¹²C in Elliott's model with pairing: Casimir bounds

¹²C is modelled as four protons and four neutrons in the p shell, a finite basis of three oscillator orbitals, outside ⁴He. In MeV,
H = −0.2 Q·Q − 0.4 P,
where Q = Σ √(16π/5) r²Y₂ is Elliott's quadrupole operator within the shell (oscillator length 1), and P is isovector pairing, which has the eigenvalue 3 on one fully coherent L = S = 0 pair. Bound the ground-state energy E.

After allowing for any numerical error, bounds are rounded outwards (lower ones down, upper ones up). Gaps come from the printed numbers.

E is at least the sum of the terms' separate minima, which group theory bounds. Q·Q = 4C − 3L(L + 1) ≤ 4C, with the SU(3) Casimir C = λ² + μ² + λμ + 3λ + 3μ. The orbital symmetry is a Young diagram of 8 boxes, with at most four columns (for the four spin–isospin states). Its greatest C comes from giving its rows to orbitals (n_z, n_x, n_y) in an extreme order, with λ = Σ(n_z − n_x) and μ = Σ(n_x − n_y). For [4 4],
4·(1,0,0) + 4·(0,1,0) = (4, 4, 0), so (λ, μ) = (0, 4) and C = 28.
The four diagrams are:
diagram | quanta | (λ, μ) | C | −0.8 C
[4 4] | (4, 4, 0) | (0, 4) | 28 | −22.4
[4 3 1] | 4·(1,0,0) + 3·(0,1,0) + (0,0,1) = (4, 3, 1) | (1, 2) | 16 | −12.8
[4 2 2] | 4·(1,0,0) + 2·(0,1,0) + 2·(0,0,1) = (4, 2, 2) | (2, 0) | 10 | −8
[3 3 2] | 3·(1,0,0) + 3·(0,1,0) + 2·(0,0,1) = (3, 3, 2) | (0, 1) | 4 | −3.2

The SO(5) quasi-spin Casimir gives P = (8 − v)(10 − v)/8 + [t(t + 1) − T(T + 1)]/2, when v nucleons of isospin t are unpaired. For T ≥ 0, its greatest values are 10 at (v, t, T) = (0, 0, 0), 7 at (0, 0, 2), 7 at (2, 1, 0), 6 at (2, 1, 1) and 5 at (2, 0, 1). Together, E ≥ −22.4 − 0.4·10 = −26.4 MeV.

The density-matrix conditions DQG (⟨O†O⟩ ≥ 0 for O quadratic in the nucleon operators) and T1, T2 (⟨O†O + OO†⟩ ≥ 0 for cubic O) treat the terms together. The caps Q·Q ≤ 112 and P ≤ 10 can be added to them. Gaps to the best upper bound are shares of the quadrupole energy's cap, 22.4 MeV, and the relaxations' means are uncertified.
method | bound | gap | ⟨Q·Q⟩ | ⟨P⟩ | time
separate minima | ≥ −26.40 | 3.1% | – | – | –
DQG | ≥ −26.41 | 3.2% | 112.00 | 10.00 | 30 ms
DQG, caps | ≥ −26.40 | 3.1% | 112.00 | 10.00 | 30 ms
DQG, T1, T2 | ≥ −25.71 | 0.045% | 111.52 | 8.51 | 70 ms
DQG, T1, T2, caps | ≥ −25.71 | 0.045% | 111.52 | 8.51 | 80 ms
Hartree–Fock | ≤ −19.99 | – | 88.00 | 6.00 | 50 ms
diagonalization | ≤ −25.70 | – | 111.54 | 8.49 | 9 ms

With T1 and T2, the caps add nothing to these digits. In the best trial state, the terms fall short of their caps by 0.2·(112 − 111.54) ≈ 0.09 MeV (Q·Q) and 0.4·(10 − 8.49) ≈ 0.60 MeV (P). In all, −25.71 ≤ E ≤ −25.70 MeV, with the lower bound from the row for DQG, T1 and T2, whose own certificate isn't printed. Any other diagram raises the separate minima by at least 9.6, and E is at most 0.7 above them, so the ground state has weight at least 1 − 0.7/9.6 ≥ 0.92 in [4 4].